The scattering parameter of the finite-range potential 3 − r² in the d wave, bounded by its Born series

In the continuum in three dimensions, H = −∇² + g v(r) (ħ = 1, mass ½), with v(r) = 3 − r² for r < 1 and v = 0 beyond. At zero energy and ℓ = 2 the radial function R approaches r² − a/r³. How tightly do N Born terms confine a at g = −7.7 and g = 100, and what changes with ℓ = 3?

Bounds are rounded outwards (lower ones down, upper ones up), as is the limit on the eigenvalues x, but coefficients in formulas go to the nearest. Percentages, except shares of μ, come from the printed numbers.

Expand R/r² = Σ(−g)ⁿfₙ from the free solution f₀ = 1. Later orders are bounded and solve −fₙ₊₁″ − 6fₙ₊₁′/r = v fₙ with fₙ₊₁′(1) = −5fₙ₊₁(1). Then a = m₀g − m₁g² + m₂g³ − …, with mₙ = fₙ₊₁(1).

v f₀ = 3 − r²
f₁ = 1/4 − 3r²/14 + r⁴/36
m₀ = 4/63 ≈ 0.06349206
v f₁ = 3/4 − 25r²/28 + 25r⁴/84 − r⁶/36
f₂ = 19/480 − 3r²/56 + 25r⁴/1008 − 25r⁶/5544 + r⁸/3744
m₁ = 296/45045 ≈ 0.006571207
v f₂ = 19/160 − 673r²/3360 + 43r⁴/336 − 425r⁶/11088 + 1531r⁸/288288 − r¹⁰/3744
f₃ = 3187/604800 − 19r²/2240 + 673r⁴/120960 − 43r⁶/22176 + 425r⁸/1153152 − 1531r¹⁰/43243200 + r¹²/763776
m₂ = 8576/11486475 ≈ 0.0007466172
m₃ ≈ 0.00008711884, m₄ ≈ 0.00001025365, m₅ ≈ 1.210413×10⁻⁶, m₆ ≈ 1.430352×10⁻⁷

These are moments of a positive measure μ on the eigenvalues x of the Birman–Schwinger kernel K = √v (−∇²)⁻¹ √v, and a = ∫ g dμ/(1 + gx). Here Tr K = 1/4 = 0.25 and Tr K³ = 11/6300 ≈ 0.0017460, which exceeds each x³, so 0 < x < 1/8.3. For g > −8.3, Jensen's inequality for dμ shows that (4g/63)/(1 + 74g/715) is below a for repulsion and above it for attraction. For x dμ it gives a ≤ 4g/63 − (296g²/45045)/(1 + 1072g/9435). For (1 − 8.3x)dμ, whose mean is (m₁ − 8.3m₂)/(m₀ − 8.3m₁) = 2687/64260, it gives a ≥ 0.0137088g/(1 + 2687g/64260) + 0.0497832g/(1 + 10g/83). With m₀m₂ − m₁² ≈ 4.2235×10⁻⁶, m₀m₃ − m₁m₂ ≈ 6.2518×10⁻⁷ and m₁m₃ − m₂² ≈ 1.5039×10⁻⁸, the two-point Gauss rule sharpens the first formula to (4g/63 + 0.00282711g²)/(1 + 0.148023g + 0.00356069g²). Decimals are shown rounded, while these formulas, the Born sums and the bounds use unrounded ones. The tables use such rules for N moments, fixing nodes at the ends of the range as needed (Radau, Lobatto), and gaps are relative to a as found by direct integration.

At g = −7.7 the sector has no bound state, since 7.7 < 8.3:
N | Born sum | lower | upper | gap
1 | −0.4889 | −6.77 | −0.48 | 136%
2 | −0.8785 | −5.88 | −2.40 | 75%
3 | −1.219 | −5.46 | −3.60 | 40%
4 | −1.526 | −5.33 | −4.50 | 18%
5 | −1.803 | −5.04 | −4.601 | 9.5%
6 | −2.055 | −4.76 | −4.61712 | 3.1%
7 | −2.285 | −4.6271 | −4.617899 | 0.20%
Direct integration (uncertified) gives −4.617968, so the four-term sum misses by 67% and the Gauss rule by 2.6%.

At g = 100 the series diverges, its radius being below m₀/m₁ ≈ 9.662:
N | Born sum | lower | upper | gap
1 | 6.349 | 0.486 | 6.35 | 839%
2 | −59.36 | 0.559 | 1.314 | 108%
3 | 687.3 | 0.646 | 1.034 | 56%
4 | −8025 | 0.673 | 0.839 | 24%
5 | 94510 | 0.679 | 0.727 | 6.9%
6 | −1116000 | 0.6953 | 0.721 | 3.7%
7 | 1.319×10⁷ | 0.6959 | 0.7009 | 0.72%
Direct integration (uncertified) gives 0.6987, so the upper bound has 85% of the slack at N = 4. The hard sphere's a ≤ 1 beats the upper bound up to N = 3.

With ℓ = 3, R approaches r³ − a/r⁴, R/r³ = Σ(−g)ⁿfₙ, f₀ = 1 and −fₙ₊₁″ − 8fₙ₊₁′/r = v fₙ with fₙ₊₁′(1) = −7fₙ₊₁(1):
v f₀ = 3 − r²
f₁ = 5/28 − r²/6 + r⁴/44
m₀ = 8/231 ≈ 0.03463203
v f₁ = 15/28 − 19r²/28 + 31r⁴/132 − r⁶/44
f₂ = 2983/155232 − 5r²/168 + 19r⁴/1232 − 31r⁶/10296 + r⁸/5280
m₁ = 72/35035 ≈ 0.002055088
v f₂ = 2983/51744 − 16843r²/155232 + 281r⁴/3696 − 1175r⁶/48048 + 67r⁸/18720 − r¹⁰/5280
f₃ = 23759/14268800 − 2983r²/931392 + 16843r⁴/6830208 − 281r⁶/288288 + 235r⁸/1153152 − 67r¹⁰/3182400 + r¹²/1203840
m₂ = 645440/4705319619 ≈ 0.0001371724
m₃ ≈ 9.516103×10⁻⁶
Now Tr K = 5/28 ≈ 0.17857 and Tr K² = 127/19404 ≈ 0.0065450, so 0 < x < 1/12.3. For g > −12.3, 0.0181183g/(1 + 0.0393253g) + 0.0165137g/(1 + 10g/123) ≤ a ≤ 8g/231 − (72g²/35035)/(1 + 0.0667477g). At g = −7.7 that is −0.541 ≤ a ≤ −0.5173, around the integrated −0.52453, a gap of 4.5% instead of 40%. The Gauss rule (8g/231 + 0.00107592g²)/(1 + 0.0904080g + 0.00140401g²) gives a ≤ −0.52408. Numerically, the largest x is 1/14.07 instead of 1/8.457, and its share of μ 75% instead of 82%.